A stack of two layers of electrons

Fermions with the Coulomb interaction fill parallel planes, each with density 1/(πr_s²) and a neutralizing background in that plane, with no tunnelling. In Hartree units, we bound the ground-state energy per particle, ε, for d = 0.6, 1 and 2.

Layer | Height z | Charge | r_s | Flavours | Principal masses
1 | 0 | −1 | 1 | 2 | 5, 25
2 | d | −1 | 0.8 | 6 | 0.5, 2.5

Bounds on ε are rounded outwards (lower ones down, upper ones up). Gaps and the trial's gain come from the printed numbers.

A layer with ν flavours has kinetic energy at least t = 1/(ν m r_s²), and its Fermi sea has the exchange energy −8/(3π√ν r_s), with m the masses' geometric mean and exchange reduced by the ellipse. From above, each layer is independently a sea, a polarized sea or a crystal (a polarized determinant of Gaussians on a triangular lattice). Let x be its share of the particles.

Layer | Share x | t | Exchange | Best state | Kinetic | Potential
1 | 16/41 | 0.0447 | −0.577 | crystal | 0.1722 | −0.9433
2 | 25/41 | 0.2329 | −0.416 | sea | 0.2329 | −0.4163
So Σxt = 0.1595 and ε ≤ −0.412.

From below (Onsager, Lieb–Narnhofer), smear each charge of layer i, and its background, over a ball of radius Rᵢ, and let zᵢⱼ be the layers' distances. By Newton's theorem that can only lower repulsion. The smeared energy is positive, once the self-energies 3x/(5R) are added. A sheet's potential is −2πn|z|, so unsmearing the backgrounds costs xᵢ⟨|zᵢⱼ + h − h′| − zᵢⱼ⟩/r_s,j² for each ordered pair of layers, h and h′ being heights in their balls. Within a layer that's 18xR/(35r_s²). For hollow shells 3/5 and 18/35 become 1/2 and 2/3.

d = 0.6 | 1 | 2
R | 0.81 | 0.76
R/r_s | 0.81 | 0.95
self-energy | 0.2891 | 0.4814
own background | 0.1626 | 0.3724
The overlap 1–2 (0.81 + 0.76 > 0.6) costs 0.0647. So ε ≥ 0.1595 − 0.7705 − 0.5350 − 0.0647, which certifies −1.211.

d = 1 | 1 | 2
R | 0.95 | 0.82
R/r_s | 0.95 | 1.0
self-energy | 0.2465 | 0.4462
own background | 0.1907 | 0.4018
The overlap 1–2 (0.95 + 0.82 > 1) costs 0.0148. So ε ≥ 0.1595 − 0.6927 − 0.5925 − 0.0148, which certifies −1.141.

d = 2 | 1 | 2
R | 1.08 | 0.86
R/r_s | 1.1 | 1.1
self-energy | 0.2168 | 0.4254
own background | 0.2168 | 0.4214
No two layers' balls overlap. So ε ≥ 0.1595 − 0.6422 − 0.6382, which certifies −1.121.

ε ≥ | d = 0.6 | d = 1 | d = 2
equal shells | −1.272 (R = 0.62) | −1.195 (R = 0.69) | −1.179 (R = 0.75)
unequal shells | −1.271 | −1.192 | −1.172
unequal balls | −1.211 | −1.141 | −1.121
best gap/0.572, the trial's gain over Σxt | 140% | 127% | 124%